A one-dimensional mixture of two Bose gases with contact repulsion

Spinless particles fill an infinite line, with ħ = 1, total density 1 and pair potentials λc δ(x − x′). We bound the ground-state energy per particle, E, at λ = 0.05, 0.1, 1 and 5.

Species | Density | Mass | c with A | c with B
A (boson) | 0.1 | 1 | 6 | 1
B (boson) | 0.9 | 1 | 1 | 4

Bounds on E and e(γ) are rounded outwards (lower ones down, upper ones up). Gaps come from the printed numbers.

A Lieb–Liniger gas of density n, inverse mass μ and coupling g has the energy density μn³e(γ)/2, with γ = g/(μn). Here e rises from γ at weak coupling to π²/3, and is enclosed from its integral equation, at the unrounded γ. The lowest state of any symmetry is bosonic, so this is a lower bound for any set of species that share μ and g. Split H into such pieces, where the μ's of those that hold a species add to at most its 1/mass, and the g's of those that hold a pair to at most its λc. The pieces' energies add to a lower bound.

λ | Piece | n | μ | g | γ | e(γ) ≥ | Energy
0.05 | AB | 1 | 0.26 | 0.05 | 0.192 | 0.1589 | 0.020657
0.05 | A | 0.1 | 0.74 | 0.25 | 3.38 | 1.446 | 0.000535
0.05 | B | 0.9 | 0.74 | 0.15 | 0.225 | 0.1831 | 0.049388
So E ≥ 0.07058.
0.1 | AB | 1 | 0.27 | 0.1 | 0.370 | 0.283527 | 0.0382761
0.1 | A | 0.1 | 0.73 | 0.5 | 6.85 | 2.02510 | 0.0007392
0.1 | B | 0.9 | 0.73 | 0.3 | 0.457 | 0.339047 | 0.0902153
So E ≥ 0.12923.
1 | AB | 1 | 0.29 | 1 | 3.45 | 1.463 | 0.2121
1 | A | 0.1 | 0.71 | 5 | 70.4 | 3.110 | 0.0011
1 | B | 0.9 | 0.71 | 3 | 4.69 | 1.716 | 0.4441
So E ≥ 0.657.
5 | AB | 1 | 0.39 | 5 | 12.8 | 2.477 | 0.4830
5 | A | 0.1 | 0.61 | 25 | 410 | 3.257 | 0.0010
5 | B | 0.9 | 0.61 | 15 | 27.3 | 2.858 | 0.6355
So E ≥ 1.119.

From above, a group of species shares one Lieb–Liniger wavefunction, with μ averaged over its particles and g over its pairs. Groups that overlap are independent, and add the mean field λc n n′ for each two of their species.

λ | Group | n | μ | g | γ | e(γ) ≤ | Energy
0.05 | A | 0.1 | 1 | 0.3 | 3.00 | 1.3522 | 0.000676
0.05 | B | 0.9 | 1 | 0.2 | 0.222 | 0.18096 | 0.065960
Mean field adds 0.004500, so E ≤ 0.07114.
0.1 | A | 0.1 | 1 | 0.6 | 6.00 | 1.9186 | 0.000959
0.1 | B | 0.9 | 1 | 0.4 | 0.444 | 0.33138 | 0.120788
Mean field adds 0.009000, so E ≤ 0.13075.
1 | A | 0.1 | 1 | 6 | 60.0 | 3.082 | 0.0015
1 | B | 0.9 | 1 | 4 | 4.44 | 1.672 | 0.6094
Mean field adds 0.0900, so E ≤ 0.701.
5 | AB | 1 | 1 | 17.4 | 17.4 | 2.655 | 1.3275
So E ≤ 1.328.

Method | λ = 0.05 | λ = 0.1 | λ = 1 | λ = 5
E ≥, pieces of one species (0.02 s per λ) | 0.06663 | 0.12174 | 0.610 | 1.012
E ≥, pieces of up to two species (0.03 s) | 0.07058 | 0.12923 | 0.657 | 1.119
E ≤, all independent | 0.07114 | 0.13075 | 0.701 | 1.463
E ≤, one group | 0.07259 | 0.13435 | 0.736 | 1.328
E ≤, all apart | 0.08555 | 0.15701 | 0.808 | 1.371
E ≤, best grouping | 0.07114 | 0.13075 | 0.701 | 1.328
best gap/upper bound | 0.79% | 1.2% | 6.3% | 16%